Ising model on the hyperkagome lattice, with J₁, J₂″ and h

The infinite hyperkagome lattice has sites (1,−1,−1), (2,0,−1), (−1,1,−1), (1,0,0), (0,1,0), (−1,2,0), (−1,−1,1), (0,0,1), (2,2,1), (0,−1,2), (2,1,2), (1,2,2), repeated with periods (4,0,0), (0,4,0) and (0,0,4), with metric R² = x² + y² + z². Each site has a spin σ = ±1, and H = Σ J σᵢσⱼ − Σ h σᵢ, counting each pair once, with couplings labelled by symmetry class.

class | R² | example | pairs per site
1 | 2 | (1,0,0) to (0,1,0) | 2
2″ | 6 | (0,1,0) to (2,2,1) | 1

Bound the ground-state energy per site, E₀, for (J₁, J₂″, h) = (3, 1, 1), (−3, 1, 1), (3, −2, 1) and (−3, 3, 1).

With spatial averages M = ⟨σ⟩ and C = ⟨σᵢσⱼ⟩, the energy per site is E = 2J₁C₁ + J₂″C₂″ − hM. An inequality that holds in every state of a small cluster can be averaged over all the cluster's symmetry images. That makes it a linear constraint on these moments in any configuration, periodic or not. Below, a, b, c, … are the values on a cluster's sites, in order, and brackets give the classes of their pairs. Each step adds a constraint that the last optimum violates, and minimizes E again. The steps were picked from a wider search, with the final certificate known.

For (3, 1, 1), E = −M + 6C₁ + C₂″. Term by term, E ≥ −8 at the moments (M, C₁, C₂″) = (1, −1, −1).
On the pair a (0,1,0), b (2,2,1) [in class 2″], L₁ = ⟨(1−a)(1−b)⟩ = 1 − 2M + C₂″ ≥ 0. It was −2 at the last optimum; now linear programming gives E ≥ −7 at (0, −1, −1).
On the equilateral triangle a (1,0,0), b (0,1,0), c (0,0,1) [all pairs in class 1], ⟨(a+b+c)²⟩ = 3 + 6C₁ ≥ 1, as the sum is odd, so L₂ = 1 + 3C₁ ≥ 0. It was −2; now E ≥ −3 at (0, −1/3, −1).
On (1,0,0), (3,−1,1), (2,1,2) [all pairs in class 2″], (a+b+c)² ≥ 1 gives L₃ = 1 + 3C₂″ ≥ 0. It was −2; now E ≥ −8/3 at (1/3, −1/3, −1/3).
The certificate is E + 8/3 = (1/2)L₁ + 2L₂ + (1/6)L₃, in which no term is negative. From above, a search of periodic cells suggests σ = −1 only where 2x + y ≡ 2, 3 mod 4 (12-site cell). Per cell 16 of 24 and 8 of 12 pairs are antiparallel, which matches the optimum, so E₀ = −8/3.
Relative to the ordering energy (a uniformly random configuration’s energy minus this one’s), 8/3, the gap went 200%, 163%, 13%, 0, and dropping one constraint reopens it to 25% (L₁), 150% (L₂) or 13% (L₃). For general couplings the multipliers are h/2 on L₁, 2J₁/3 on L₂ and (2J₂″ − h)/6 on L₃. Varying J₂″ alone, the proof holds for J₂″ ≥ 1/2.

For (−3, 1, 1), E = −M − 6C₁ + C₂″. With L₁ to L₃, E ≥ −20/3 at (1/3, 1, −1/3).
On a (3,1,−1), b (2,0,−1), c (1,0,0), d (0,1,0), e (2,2,1), f (3,2,0) [ab, bc, cd, ef, fa in class 1; de in 2″], one of a = b, b = c, c = d, d ≠ e, e = f, f = a must fail. Their failure rates obey 5(1 − C₁)/2 + (1 + C₂″)/2 ≥ 1, or L₄ = 4 − 5C₁ + C₂″ ≥ 0. It was −4/3; now E ≥ −6 at (1, 1, 1).
The certificate is E + 6 = (1/2)L₁ + (1/2)L₄ + (7/2)(1 − C₁). Take σ = +1 everywhere. Per cell 0 of 24 and 0 of 12 pairs are antiparallel, which matches the optimum, so E₀ = −6.
Relative to the ordering energy, 6, the gap went 11%, 0, and dropping one constraint reopens it to 11% (L₄). Dropping just L₁ costs nothing. As M = 1 − (1/2)L₁ + (1/2)L₄ − (5/2)(1 − C₁), and M ≤ 1 always, any configuration within ε of E₀ has 1 − ε ≤ M ≤ 1.

For (3, −2, 1), E = −M + 6C₁ − 2C₂″. With L₁ to L₄, E ≥ −5 at (1, −1/3, 1).
On (1,0,0), (0,1,0) [in class 1], L₅ = ⟨(1−a)(1−b)⟩ = 1 − 2M + C₁ ≥ 0. It was −4/3; now E ≥ −13/3 at (1/3, −1/3, 1).
The certificate is E + 13/3 = (11/6)L₂ + (1/2)L₅ + 2(1 − C₂″). Take σ = −1 only at (0,1,−4), (2,2,−3), (0,3,−2), (2,0,−1), (3,2,0), (0,0,1), (1,2,2), (3,1,3), (1,0,4), (3,3,5), (2,1,6), (1,3,7), with periods (4,0,0), (0,4,0), (0,0,12) (36-site cell). Per cell 48 of 72 and 0 of 36 pairs are antiparallel, which matches the optimum, so E₀ = −13/3.
Relative to the ordering energy, 13/3, the gap went 15%, 0, and dropping one constraint reopens it to 85% (L₂) or 15% (L₅). The simpler choice of σ = −1 only where 2x + y ≡ 2, 3 mod 4 (12-site cell) has moments (1/3, −1/3, −1/3), so the certificate's nonzero term is 1 − C₂″ = 4/3, and it lies 2·(4/3) = 8/3 above the lower bound.

For (−3, 3, 1), E = −M − 6C₁ + 3C₂″. With L₁ to L₅, E ≥ −86/15 at (1/3, 11/15, −1/3).
On a (0,−1,−2), b (1,−1,−1), c (−2,0,−1), d (−1,1,−1), e (−1,−2,0), f (1,0,0), g (0,1,0), k (−1,−1,1), l (0,0,1), add these lines, whose means follow the arrows:
  f + g + l − 3(a + c + e) → −6M
  −2(fg + fl + gl) − 3(ab + bf + cd + dg + ek + kl) → −24C₁
  3(ac + ae + ce) → 9C₂″
Over 2⁹ states the least sum is −21, so L₆ = 7 − 2M − 8C₁ + 3C₂″ ≥ 0. It was −8/15; now E ≥ −82/15 at (1/15, 11/15, −1/3).
The certificate is E + 82/15 = (11/30)L₃ + (2/5)L₄ + (1/2)L₆. Take σ = −1 only at (2,1,−2), (3,−2,0), (2,−2,1), (3,−1,1), (0,0,1), (1,−2,2), (0,−1,2), (1,−1,3), with periods (4,0,0), (0,4,4), (0,4,−4) (24-site cell). Per cell 8 of 48 and 16 of 24 pairs are antiparallel, and the moments are (1/3, 2/3, −1/3), so −82/15 ≤ E₀ ≤ −16/3. The gap, (2/5)·(1/3) = 2/15, comes from L₄ = 1/3. The search did not close it.
Relative to the ordering energy, 16/3, the gap went 7.5%, 2.5%, and dropping one constraint widens it to 16% (L₃), 13% (L₄) or 7.5% (L₆). The simpler choice of σ = +1 everywhere has moments (1, 1, 1), so the certificate's nonzero term is L₃ = 4, and it lies (11/30)·4 = 22/15 above the lower bound.

The searches whose results were kept took 0.4 s.